Energy bounds for the spin-1 transverse-field Ising chain with correlated random bonds

An infinite chain has spins Sₙ of length 1 (ħ = 1). A bond of type A adds −0.25 SˣₙSˣₙ₊₁ to H, and one of type B adds −SˣₙSˣₙ₊₁. Each site adds −1.5 Sᶻₙ. The letters form a Markov chain: A follows A with probability 1/2, and follows B with probability 3/4. Bound the ground-state energy per site, e.

Bounds are rounded outwards (lower ones down, upper ones up). Gaps come from the printed bounds.

A and B have frequencies 3/5 and 2/5. Share each term equally among the windows of three spins that hold it. H is the sum of the windows' operators, so e is at least the mean of their lowest levels.

bonds | frequency | operator | lowest level
AA | 3/10 | −0.125 Sˣ₁Sˣ₂ − 0.125 Sˣ₂Sˣ₃ − 0.5 Sᶻ₁ − 0.5 Sᶻ₂ − 0.5 Sᶻ₃ | −1.5080
AB | 3/10 | −0.125 Sˣ₁Sˣ₂ − 0.5 Sˣ₂Sˣ₃ − 0.5 Sᶻ₁ − 0.5 Sᶻ₂ − 0.5 Sᶻ₃ | −1.5734
BA | 3/10 | −0.5 Sˣ₁Sˣ₂ − 0.125 Sˣ₂Sˣ₃ − 0.5 Sᶻ₁ − 0.5 Sᶻ₂ − 0.5 Sᶻ₃ | −1.5734
BB | 1/10 | −0.5 Sˣ₁Sˣ₂ − 0.5 Sˣ₂Sˣ₃ − 0.5 Sᶻ₁ − 0.5 Sᶻ₂ − 0.5 Sᶻ₃ | −1.6619

So e ≥ −1.5627.

From above, cut the chain into blocks in symmetrized ground states, so that cut bonds average to zero. For example, open blocks have ground energies −3.005 for A, −3.087 for B, −6.016 for AAA, −6.098 for AAB, −6.099 for ABA, −6.195 for ABB, −6.181 for BAB and −6.294 for BBB. Cuts chosen from left to right, each after seeing the bonds of the longest allowed block and the next bond, give e ≤ −1.528 for blocks of up to 2 spins, −1.5377 for 4, −1.5388 for 6 and −1.53919 for 8.

In the optimized lower bounds below, each window may pass to the next any operator on their common spins, which can beat the shares printed above. A gap is the distance to −1.53919, as a fraction of |e| ≈ 1.53919.

spins | words | equal shares | gap | optimized | gap | time
3 | 4 | −1.5627 | 1.5% | −1.5458 | 0.43% | 0.1 s
4 | 8 | −1.556 | 1.1% | −1.5413 | 0.14% | 0.8 s

Hence −1.5413 ≤ e ≤ −1.53919. The lower bound comes from the optimized windows of four spins in this table, by a separate certificate that is not printed. As an uncertified estimate, a matrix-product state on a typical sample of 1500 bonds has −1.541 per site.